28 free fermions in a polyomino of 16 squares

· · A B C ·
D E F G H ·
I J K L M N
O · · · · ·
P · · · · ·

A to P are unit squares. Spinless fermions fill the lowest 28 levels λₙ of the continuum −∇² in their union, which has hard walls. Bound each level and the total energy. Which level is sin πx sin πy?

Bounds are rounded outwards (lower ones down, upper ones up). Gaps and percentages come from the printed bounds.

With area 16, the Li–Yau bound on the sum is 2π×28²/16 ≥ 307.8. Cutting the region into rectangles, and freeing each side that isn't entirely wall, lowers every level. A rectangle's levels are π² times the sum of (half-waves/length)² along x and y:

piece | size | hard on | levels/π²
ABCFGHKLM | 3×3 | bottom, top | 0 + (1/3)² = 1/9; (1/3)² + (1/3)² = 2/9; 0 + (2/3)² = 4/9; (1/3)² + (2/3)² = 5/9; (2/3)² + (1/3)² = 5/9; (2/3)² + (2/3)² = 8/9; 0 + 1 = 1; (1/3)² + 1 = 10/9; 1 + (1/3)² = 10/9; (2/3)² + 1 = 13/9; 1 + (2/3)² = 13/9; 0 + (4/3)² = 16/9; (1/3)² + (4/3)² = 17/9; (4/3)² + (1/3)² = 17/9; 1 + 1 = 2; (2/3)² + (4/3)² = 20/9; (4/3)² + (2/3)² = 20/9; too high: 0 + (5/3)² = 25/9
DEIJ | 2×2 | left, top | (1/4)² + (1/4)² = 1/8; (1/4)² + (3/4)² = 5/8; (3/4)² + (1/4)² = 5/8; (3/4)² + (3/4)² = 9/8; (1/4)² + (5/4)² = 13/8; (5/4)² + (1/4)² = 13/8; (3/4)² + (5/4)² = 17/8; (5/4)² + (3/4)² = 17/8; too high: (1/4)² + (7/4)² = 25/8
N | 1×1 | right, bottom, top | (1/2)² + 1 = 5/4; too high: (3/2)² + 1 = 13/4
OP | 1×2 | left, right, bottom | 1 + (1/4)² = 17/16; 1 + (3/4)² = 25/16; too high: 1 + (5/4)² = 41/16

Hard partitions raise every level:

piece | size | levels/π²
ABCFGHKLM | 3×3 | (1/3)² + (1/3)² = 2/9; (1/3)² + (2/3)² = 5/9; (2/3)² + (1/3)² = 5/9; (2/3)² + (2/3)² = 8/9; (1/3)² + 1 = 10/9; 1 + (1/3)² = 10/9; (2/3)² + 1 = 13/9; 1 + (2/3)² = 13/9; (1/3)² + (4/3)² = 17/9; (4/3)² + (1/3)² = 17/9; 1 + 1 = 2; (2/3)² + (4/3)² = 20/9; (4/3)² + (2/3)² = 20/9; 1 + (4/3)² = 25/9; (4/3)² + 1 = 25/9; (1/3)² + (5/3)² = 26/9; (5/3)² + (1/3)² = 26/9; (2/3)² + (5/3)² = 29/9; (5/3)² + (2/3)² = 29/9; too high: (4/3)² + (4/3)² = 32/9
DEIJ | 2×2 | (1/2)² + (1/2)² = 1/2; (1/2)² + 1 = 5/4; 1 + (1/2)² = 5/4; 1 + 1 = 2; (1/2)² + (3/2)² = 5/2; (3/2)² + (1/2)² = 5/2; too high: 1 + (3/2)² = 13/4
N | 1×1 | 1 + 1 = 2; too high: 1 + 2² = 5
OP | 1×2 | 1 + (1/2)² = 5/4; 1 + 1 = 2; too high: 1 + (3/2)² = 13/4

Crouzeix–Raviart levels μₙ on triangles of diameter at most h give 1/λₙ ≤ 1/μₙ + (0.1893h)² (Liu). This proves λ₃₀ ≥ 30.4, which lets the Lehmann–Goerisch method turn 29 piecewise polynomial Ritz functions into lower bounds. Level by level, there are four lower bounds and two upper ones:

n | ≥ cut | ≥ enclosing 6×5 box | ≥ Liu | ≥ Lehmann | ≤ Ritz | ≤ partitioned
1 | 1.09 | 0.66 | 1.88 | 1.89216 | 1.89217 | 2.20
2 | 1.23 | 1.49 | 3.38 | 3.39446 | 3.39447 | 4.94
3 | 2.19 | 1.85 | 5.03 | 5.05132 | 5.05134 | 5.49
4 | 4.38 | 2.67 | 5.31 | 5.33132 | 5.33133 | 5.49
5 | 5.48 | 2.86 | 7.49 | 7.52029 | 7.52031 | 8.78
6 | 5.48 | 3.82 | 8.24 | 8.29537 | 8.29540 | 10.97
7 | 6.16 | 4.04 | 9.87 | 9.94580 | 9.94583 | 10.97
8 | 6.16 | 4.64 | 10.46 | 10.52659 | 10.52661 | 12.34
9 | 8.77 | 4.78 | 10.97 | 11.02818 | 11.02819 | 12.34
10 | 9.86 | 5.96 | 11.83 | 11.90151 | 11.90153 | 12.34
11 | 10.48 | 6.02 | 12.38 | 12.46785 | 12.46788 | 14.26
12 | 10.96 | 6.59 | 13.09 | 13.16879 | 13.16881 | 14.26
13 | 10.96 | 7.24 | 14.39 | 14.47673 | 14.47674 | 18.65
14 | 11.10 | 7.41 | 15.37 | 15.46562 | 15.46565 | 18.65
15 | 12.33 | 7.93 | 16.74 | 16.86666 | 16.86669 | 19.74
16 | 14.25 | 8.43 | 17.18 | 17.29993 | 17.29996 | 19.74
17 | 14.25 | 8.78 | 18.35 | 18.52202 | 18.52204 | 19.74
18 | 15.42 | 10.14 | 19.60 | 19.73920 | 19.73921 | 19.74
19 | 16.03 | 10.26 | 19.79 | 19.97394 | 19.97399 | 21.94
20 | 16.03 | 10.40 | 21.00 | 21.19742 | 21.19749 | 21.94
21 | 17.54 | 10.70 | 21.44 | 21.65753 | 21.65763 | 24.68
22 | 18.64 | 10.96 | 22.29 | 22.51326 | 22.51339 | 24.68
23 | 18.64 | 11.44 | 23.98 | 24.22339 | 24.22366 | 27.42
24 | 19.73 | 12.33 | 24.73 | 24.98630 | 24.98667 | 27.42
25 | 20.97 | 13.17 | 26.00 | 26.28172 | 26.28224 | 28.52
26 | 20.97 | 13.42 | 26.63 | 26.94670 | 26.94738 | 28.52
27 | 21.93 | 13.82 | 27.79 | 28.11052 | 28.11202 | 31.81
28 | 21.93 | 14.25 | 28.03 | 28.41037 | 28.41112 | 31.81

Below, bracketing sums the cut and partitioned columns, and the finer Liu row and the last row sum theirs. The other rows are separate runs. Rows with a polynomial degree use Lehmann–Goerisch and Ritz, on meshes that are plain or graded towards the re-entrant corners. Liu's totals are compared with the last upper bound.

method | size | total ≥ | total ≤ | gap/upper | time
bracketing | 4 and 4 pieces | 342 | 500 | 32% | –
Liu, h = 0.35 | 724 edges | 395.2 | – | 12% | 90 ms
Liu, h = 0.088 | 12112 edges | 443.2 | – | 0.89% | 2.6 s
degree 2 | 213 functions | no bound, as Ritz value 29 is 31.45 | 464.7 | – | 20 ms
degree 3 | 511 functions | 439.5 | 448.2 | 1.9% | 60 ms
degree 3, graded | 817 functions | 442.2 | 447.9 | 1.3% | 80 ms
degree 5, graded | 3231 functions | 447.1949 | 447.1998 | 0.0011% | 0.3 s

The function sin πx sin πy vanishes on every grid line, so 2π² = 19.739… is an exact level. Only the enclosure of λ₁₈ contains it, so it is that level, and simple. It has 16 nodal domains, where Courant's theorem allows 18.